A donor in a parabolic dot and a tilted magnetic field

The dot has frequency 1 along an axis at sin²θ = 0.5 to z, and 0.25 across it, and B = 1 lies along z. In effective atomic units and without spin, H = ½(p + A)² + (17/64)x² + 0.03125y² + (17/64)z² + 0.46875xz − 1/r, with A = (−½y, ½x, 0). Enclose E, the lowest level with even parity under inversion, in the 3D continuum.

Bounds, including intermediate ones, are rounded outwards (lower ones down, upper ones up). Gaps and percentages come from the printed numbers.

Expanded, H = H₀ − 1/r with H₀ = ½p² + (25/64)x² + (5/32)y² + (17/64)z² + 0.46875xz + ½L_z. Its normal modes have Ω⁶ − 2.125Ω⁴ + (169/256)Ω² − 1/256 = 0, or Ω = 0.07768, 0.6084 and 1.322. So its spectrum in the sector starts at E₀ ≈ 1.004.

By the diamagnetic inequality, 0.36(p + A)² − 1/r ≥ −0.5/0.72. The rest of H is at least 0.442, so E ≥ −0.253. Giving 0.095p² to the attraction puts its level n = 1 at −0.5/0.19. Then H₀ − 0.095p² has Ω⁶ − 1.81625Ω⁴ + 0.4534Ω² − 6.427e-5 = 0, or Ω = 0.01191, 0.5465 and 1.232, so it's at least 0.895. Together, E ≥ −1.737. From above, the trial function e^(−λr) with nℓ, m = 1s, 0 has ⟨H⟩ = 0.5λ² − λ + 0.8125/λ², and λ = 1.5 gives E ≤ −0.013.

To prove E ≥ ε, show that H − ε has no negative eigenvalue. For a share t of the kinetic energy, write H − ε = [t(p² + λ²)/2 − 1/r] + W. The bracket is diagonal in the Sturmians, which are Coulomb functions with the common exponent λ and ⟨1/r⟩ = 1. Its entries are tλn − 1, with n = radial nodes + ℓ + 1, so only the first few are negative. If W ≥ 0, then W ≥ WP(PWP)⁻¹PW for any projector P (Aronszajn), and with P on a few Sturmians that leaves a finite matrix. For one function φ, with w = ⟨s, Wφ⟩ on each Sturmian s, the determinant changes sign, so that one negative eigenvalue is lifted, if ⟨φ, Wφ⟩ + Σw²/(tλn − 1) < 0. Sturmians left out of a table have w = 0.

Take t = 0.2, λ = 3.5 and ε = −0.35. Then H₀ − 0.1p² has Ω⁶ − 1.8Ω⁴ + 0.44375Ω² = 0, or Ω = 0, 0.542968 and 1.22686, so it's at least 0.88491. That is at least ε + tλ²/2 = 0.875, so W ≥ 0. For the single Sturmian φ with nℓ, m = 1s, 0, which L_z annihilates,
  Wφ = [2.8/r − 5.775 + (25/64)x² + (5/32)y² + (17/64)z² + 0.46875xz]φ.
The table has each operator's element between s and φ at λ = 1. By scaling, w is their sum with the weights −5.775/3.5 = −1.65, 0.390625/3.5³ ≈ 0.0091108, 0.15625/3.5³ ≈ 0.0036443, 0.265625/3.5³ ≈ 0.0061953 and 0.46875/3.5³ ≈ 0.010933, plus 2.8 for s = φ.
s (nℓ, m) | overlap | x² | y² | z² | xz | w | tλn − 1 | w²/(tλn − 1)
1s, 0 | 1 | 1 | 1 | 1 | 0 | 1.169 | −0.3 | −4.555
2s, 0 | −√2/2 | −3√2/2 | −3√2/2 | −3√2/2 | 0 | 1.127 | 0.4 | 3.175
3s, 0 | 0 | √3 | √3 | √3 | 0 | 0.03282 | 1.1 | 9.8e-4
3d, 2 | 0 | 3/2 | −3/2 | 0 | 0 | 0.008200 | 1.1 | 6.1e-5
3d, 1 | 0 | 0 | 0 | 0 | −3/2 | −0.01640 | 1.1 | 2.4e-4
3d, 0 | 0 | −√6/2 | −√6/2 | √6 | 0 | −4.464e-4 | 1.1 | 1.8e-7
3d, −1 | 0 | 0 | 0 | 0 | 3/2 | 0.01640 | 1.1 | 2.4e-4
3d, −2 | 0 | 3/2 | −3/2 | 0 | 0 | 0.008200 | 1.1 | 6.1e-5
4s, 0 | 0 | −1/2 | −1/2 | −1/2 | 0 | −0.009475 | 1.8 | 5.0e-5
4d, 2 | 0 | −√6/4 | √6/4 | 0 | 0 | −0.003348 | 1.8 | 6.2e-6
4d, 1 | 0 | 0 | 0 | 0 | √6/4 | 0.006695 | 1.8 | 2.5e-5
4d, 0 | 0 | 1/2 | 1/2 | −1 | 0 | 1.823e-4 | 1.8 | 1.8e-8
4d, −1 | 0 | 0 | 0 | 0 | −√6/4 | −0.006695 | 1.8 | 2.5e-5
4d, −2 | 0 | −√6/4 | √6/4 | 0 | 0 | −0.003348 | 1.8 | 6.2e-6
The last column and ⟨φ, Wφ⟩ = 1.169 add up to −0.21 < 0. That lifts the bracket's only negative entry, so E ≥ −0.35.

A mixture φ = Σ c·s does better, at t = 0.14, λ = 4 and ε = −0.21. Then H₀ − 0.07p² has Ω⁶ − 1.8975Ω⁴ + 0.503586Ω² − 5.66895e-4 = 0, or Ω = 0.0336233, 0.563578 and 1.25648, so it's at least 0.92684. That covers ε + tλ²/2 = 0.91. With ⟨X⟩ for ⟨s, Xφ⟩ at λ = 4,
  w = ⟨s, Wφ⟩ = 3.44·n·c − 7.79⟨1⟩ + 0.390625⟨x²⟩ + 0.15625⟨y²⟩ + 0.265625⟨z²⟩ + 0.46875⟨xz⟩, as L_z annihilates φ.
s (nℓ, m) | c | ⟨1⟩ | ⟨x²⟩ | ⟨y²⟩ | ⟨z²⟩ | ⟨xz⟩ | w | tλn − 1 | w²/(tλn − 1)
1s, 0 | 8 | 2.53033 | 0.224437 | 0.224437 | 0.224437 | 0 | 7.9911 | −0.44 | −145.13
2s, 0 | −3 | −2.9142 | −0.59329 | −0.59329 | −0.59329 | 0 | 1.5796 | 0.12 | 20.793
3s, 0 | 0 | 0.91856 | 0.67579 | 0.67579 | 0.67579 | 0 | −6.6065 | 0.68 | 64.185
3d, 2 | 0 | 0 | 0.43609 | −0.43609 | 0 | 0 | 0.10221 | 0.68 | 0.0154
3d, 1 | 0 | 0 | 0 | 0 | 0 | −0.43609 | −0.20442 | 0.68 | 0.0615
3d, 0 | 0 | 0 | −0.35607 | −0.35607 | 0.71214 | 0 | −0.0055636 | 0.68 | 4.55e-5
3d, −1 | 0 | 0 | 0 | 0 | 0 | 0.43609 | 0.20442 | 0.68 | 0.0615
3d, −2 | 0 | 0 | 0.43609 | −0.43609 | 0 | 0 | 0.10221 | 0.68 | 0.0154
4s, 0 | 0 | 0 | −0.36081 | −0.36081 | −0.36081 | 0 | −0.29316 | 1.24 | 0.0693
4d, 2 | 0 | 0 | −0.32012 | 0.32012 | 0 | 0 | −0.075028 | 1.24 | 0.00454
4d, 1 | 0 | 0 | 0 | 0 | 0 | 0.32012 | 0.15006 | 1.24 | 0.0182
4d, 0 | 0 | 0 | 0.261374 | 0.261374 | −0.522748 | 0 | 0.0040840 | 1.24 | 1.35e-5
4d, −1 | 0 | 0 | 0 | 0 | 0 | −0.32012 | −0.15006 | 1.24 | 0.0182
4d, −2 | 0 | 0 | −0.32012 | 0.32012 | 0 | 0 | −0.075028 | 1.24 | 0.00454
5s, 0 | 0 | 0 | 0.074116 | 0.074116 | 0.074116 | 0 | 0.060219 | 1.8 | 0.00201
5d, 2 | 0 | 0 | 0.075946 | −0.075946 | 0 | 0 | 0.017800 | 1.8 | 1.76e-4
5d, 1 | 0 | 0 | 0 | 0 | 0 | −0.075946 | −0.035600 | 1.8 | 7.04e-4
5d, 0 | 0 | 0 | −0.062010 | −0.062010 | 0.12402 | 0 | −9.6891e-4 | 1.8 | 5.22e-7
5d, −1 | 0 | 0 | 0 | 0 | 0 | 0.075946 | 0.035600 | 1.8 | 7.04e-4
5d, −2 | 0 | 0 | 0.075946 | −0.075946 | 0 | 0 | 0.017800 | 1.8 | 1.76e-4
Here Σ cw = 59.19 and the last column sums to −59.88. Their total is negative, so E ≥ −0.21.

Now P takes all Sturmians with n ≤ N. The upper bound is Rayleigh–Ritz's in the same shells, with its own λ, and both are checked in interval arithmetic.
N | functions | λ | t | lower | upper | gap/binding | seconds, given λ
1 | 1 | 3.5 | 0.2 | −0.35 | −0.013 | 0.31 | 0.03
2 | 2 | 3.5 | 0.172 | −0.149 | −0.054 | 0.087 | 0.02
3 | 8 | 3.5 | 0.165 | −0.100 | −0.0788 | 0.019 | 0.02
5 | 29 | 3.5 | 0.1634 | −0.08817 | −0.08690 | 0.0012 | 0.05
7 | 72 | 3.5 | 0.1632 | −0.087368 | −0.087259 | 1.0e-4 | 0.2
10 | 190 | 3.5 | 0.1632 | −0.0872951 | −0.08729256 | 2.3e-6 | 0.6
14 | 504 | 4 | 0.12 | −0.087293212 | −0.087293189 | 2.1e-8 | 1
With E₀ ≈ 1.0042607207, the binding energy obeys 1.091553909 ≤ E₀ − E ≤ 1.091553933, and relative gaps use its lower end. The earlier lower bounds fall short of the best upper one by 15% (diamagnetic inequality), 151% (shared kinetic energy), 24% (one-function projection) and 11% (mixture).

Perturbation theory from −1/2 adds 0.8125 at first order, and −2.366 (ℓ = 0) and −1055/1536 (ℓ = 2) at second order. Its total, −2.74, is below the best lower bound by 243% of the binding energy.

Keeping only the lowest angular momenta, at N = 7 and the same λ, with t searched afresh:
max ℓ | its weight in ψ at N = 14 (uncertified) | lower | upper
0 | 0.9866 | −0.0935 | −0.062
2 | 0.0130 | −0.08756 | −0.0862
4 | 3.6e-4 | −0.087373 | −0.087211

The best Ritz function's moments (uncertified), with the first trial's in brackets, are ⟨1/r⟩ ≈ 1.37 (1.50), ⟨x²⟩ ≈ 0.389 (0.444), ⟨y²⟩ ≈ 0.471 (0.444), ⟨z²⟩ ≈ 0.442 (0.444), ⟨xz⟩ ≈ −0.0877 (0) and ⟨L_z⟩ ≈ −0.00942 (0).

Other levels, bounded the same way:
sector | level | lower | upper | level − E ≥ | ≤
odd ℓ | 1 | 0.4900 | 0.4902 | 0.5772 | 0.5775

The sector's lowest level of H + gz² is concave in g, and its slope is the mean ⟨z²⟩. So the chords between lower bounds at ±g and E ≤ −0.087293189 enclose that mean.
g | lower at g | lower at −g | mean ≥ | ≤
0.009 | −0.083337659 | −0.091301535 | 0.4395 | 0.4454
0.0009 | −0.086895330 | −0.087691622 | 0.44206 | 0.44271
0.00009 | −0.087253400 | −0.087333029 | 0.44210 | 0.44267